Diffusion coefficient of a two-lane exclusion process

Each site of an infinite chain is a rung, with no particle (0), one in the upper (U) or lower (L) lane, or both (2). Strings of adjacent sites change at these rates:
U0 ⇌ 0U: 4 both ways
UL ⇌ 02: 1 both ways
20 ⇌ LU: 1 both ways
2L ⇌ L2: 1/4 both ways
L0 ⇌ 0L: 1 both ways
LU ⇌ 02: 1/4 both ways
20 ⇌ UL: 1/4 both ways
2U ⇌ U2: 1/16 both ways
U ⇌ L: 2 forward, 4/3 back
In equilibrium the sites are independent, and 0, U, L, 2 have probabilities 1/2, 1/6, 1/4, 1/12. Particles are conserved, so there is no gap: if nothing else is conserved, hydrodynamics predicts that a wave of small wave number k relaxes at the rate Dk². Bound the Green–Kubo coefficient D.

Bounds are rounded outwards (lower ones down, upper ones up). Percentages come from the printed bounds, and the one after “at least” is rounded down.

The density is 7/12, and the particle number's variance per site is χ = 59/144. By the Varadhan–Spohn formula, Dχ is the infimum of ΣPc(d + δG)². The sum is over the forward moves, of probability P, rate c and particle displacement d, and δG is the change in any weighted count G of local patterns. G = 0 gives Dχ ≤ (1/12)(4) + (1/24) + (1/24) + (1/48)(1/4) + (1/8) + (1/24)(1/4) + (1/24)(1/4) + (1/72)(1/16) = 655/1152, so D ≤ 655/472.

Upper bounds. Let N count a pattern, with * for any site. Scaling one count optimally removes b²/A, where b = ΣPc·d·δG and A = ΣPc·δG². For G = N(LU) − N(UL), the flux Pc, in units of 1/55296, splits by (d, δG), apart from (0, 0), as (0, −1): 4480, (0, 1): 4480, (1, −2): 1160, (1, −1): 7904, (1, 0): 17315, (1, 1): 4866, (1, 2): 195. The distinct gains from a pattern of up to 2 sites that contains no 0, alone or less its mirror image:
G | b | A | D ≤
N(UL) | 23/512 | 1357/4608 | 1.371
N(U2) | 11/512 | 715/10368 | 1.372
N(L2) | −1/512 | 17/288 | 1.388
N(LU) − N(UL) | −23/256 | 4525/9216 | 1.348
N(2U) − N(U2) | −11/256 | 0.1391 | 1.356
N(2L) − N(L2) | 1/256 | 367/3072 | 1.388
Together, N(LU) − N(UL) and N(2U) − N(U2) have A = [[13575,−709], [−709,3847]]/27648 and b = (−23/256, −11/256). The weights −A⁻¹b = (0.201, 0.346) remove b·A⁻¹b, and give D ≤ 1.308.

Lower bounds. Take other reversible rates a, of either sign, on the same moves, such that forward minus backward rates in a window equal h(window less its last site) − h(window less its first). Then ΣPa·δG = 0 for every G, and Cauchy–Schwarz gives Dχ ≥ (ΣPad)²/Σ(Pa²/c).
With each rule padded to 2 sites (an odd extra site goes on the right), take a = 9 for U0→0U, 6 for UL→02, 6 for 20→LU, 3 for 2L→L2, 5 for L0→0L, 2 for LU→02, 2 for 20→UL, −1 for 2U→U2, and otherwise 0. Then h = 9[U] + 5[L] + 8[2], where brackets test a pattern. So Dχ ≥ (301/144)²/(1457/144), and D ≥ 1.053.

Optimizing over all patterns, or all such rates, within a window:
sites | independent choices of a | D ≥ | D ≤ | seconds
2 | 4 | 1.054 | 1.307 | 0.01
3 | 10 | 1.225 | 1.2934 | 0.07
4 | 51 | 1.273 | 1.2913 | 1
5 | 192 | 1.2846 | – | 3

So 1.2846 ≤ D ≤ 1.2913, a width of 0.52% of the upper bound. The uncorrelated estimate G = 0 is too high by at least 7.4%. With the same rates at other densities (a on 4 sites, G on 3):
density | bound from G = 0 | D ≥ | D ≤
47/532 | 2.068 | 2.032 | 2.043
17/70 | 1.845 | 1.765 | 1.785
11/10 | 0.8087 | 0.7235 | 0.7322
69/44 | 0.4177 | 0.3860 | 0.3878